A strict-correlation bound on the ground state of three electrons hopping on 5 sites of a honeycomb lattice

A finite lattice model has three spin-polarized electrons, at most one per site. Along two unit vectors at 60°, the sites are A (3,0), B (1,1), C (2,1), D (0,2), E (0,3):

      A
   B C
  D
   E

The softened Coulomb pair energy 120/√(r² + 1) is rounded to w = 85, 60, 54, 42, 38 at squared distances r² = 1, 3, 4, 7, 9. A trap 26r² around B gives the rounded site energies v = A 78, B 0, C 26, D 26, E 78. With n_i counting the particles on site i, the Hamiltonian is Ĥ = T + Σ v_i n_i + W, where W is the total repulsion and T hops with amplitude −t = −15 along the bonds AC, BC, BD, DE. E₀ is its lowest eigenvalue.

Bounds are rounded outwards (lower ones down, upper ones up). Gaps come from the printed numbers.

The pair energies are
   B  C  D  E
A 60 85 42 38
B    85 85 60
C       60 54
D          85

Upper bounds. Without hopping, the best configuration (list of occupied sites) is BCD, with repulsion 85 + 85 + 60 = 230 and site energy 52, so E₀ ≤ 282. A trial vector from diagonalizing 10 states gives E₀ ≤ 260.584, with ⟨n⟩ = A 0.44, B 0.95, C 0.60, D 0.77, E 0.25 (rounding makes them total 3.01). Gaps are relative to the 21.416 that hopping gains.

Lower bounds. For any potential u, Ĥ = (T + Σ (v_i + u_i) n_i) + (W − Σ u_i n_i). The first part describes free fermions, and is at least the sum of its lowest filled levels, which are rounded down here. The second is classical, and is at least its minimum over the 10 configurations.
1. Take u = 0. The filled levels sum to −12.497 + 21.983 + 34.080 = 43.566. The classical minimum is 158, at ABE. So E₀ ≥ 201.566 (gap 276%).
2. Take u = −v, which leaves bare hopping. The filled levels sum to −25.981 − 15.000 + 0.000 = −40.981. The classical minimum is 230 + 52 = 282, at BCD. So E₀ ≥ 241.019 (gap 91%).
3. Take the mean field of the trial occupations, Σ_{j≠i} w_ij ⟨n_j⟩, rounded and shifted: u = (0, 8, 28, 6, 22). The filled levels sum to −3.005 + 34.047 + 51.871 = 82.913. The classical minimum is 177 − 50 = 127, at ACE. So E₀ ≥ 209.913 (gap 237%).
4. Maximize over u, which is Kohn–Sham theory with the strictly correlated functional, and round: u = (0, 43, 43, 43, 12). The filled levels sum to 30.042 + 59.179 + 69.803 = 159.024. The classical minimum is 187 − 86 = 101, at ABD (tied with ACD, BCD, BCE and CDE). So E₀ ≥ 260.024 (gap 2.6%).

Before u is rounded, mixtures of the free ground states and of the classical minima share one density, A 0.47, B 0.93, C 0.59, D 0.75, E 0.26 (uncertified). The determinant of the filled levels is itself a trial state, with energy at most 261.0. The gap of 0.560 has two sources: the trial vector lies 0.160 above step 4's sum of levels and 0.400 above its classical minimum. Eight of the vector's likeliest configurations are
configuration | repulsion W | Σu | W − Σu above its minimum | probability
BCD | 85 + 85 + 60 = 230 | 129 | 0 | 0.417
ABD | 60 + 42 + 85 = 187 | 86 | 0 | 0.305
BCE | 85 + 60 + 54 = 199 | 98 | 0 | 0.137
ABE | 60 + 38 + 60 = 158 | 55 | 2 | 0.089
ACD | 85 + 42 + 60 = 187 | 86 | 0 | 0.031
CDE | 60 + 54 + 85 = 199 | 98 | 0 | 0.010
ACE | 85 + 38 + 54 = 177 | 55 | 21 | 0.0052
ADE | 42 + 38 + 85 = 165 | 55 | 9 | 0.0048

Changing the hopping, with u optimized anew and each gap relative to that hopping's gain:
t | E₀ ≥, with u = 0 | E₀ ≥, best u | E₀ ≤ | gap
2 | 209.8 | 281.38105 | 281.38187 | 0.13%
5 | 209.0 | 278.4953 | 278.5208 | 0.73%
15 | 201.5 | 260.024 | 260.584 | 2.6%
50 | 134.9 | 171.12 | 173.13 | 1.8%
200 | −262.2 | −235.98 | −233.15 | 0.55%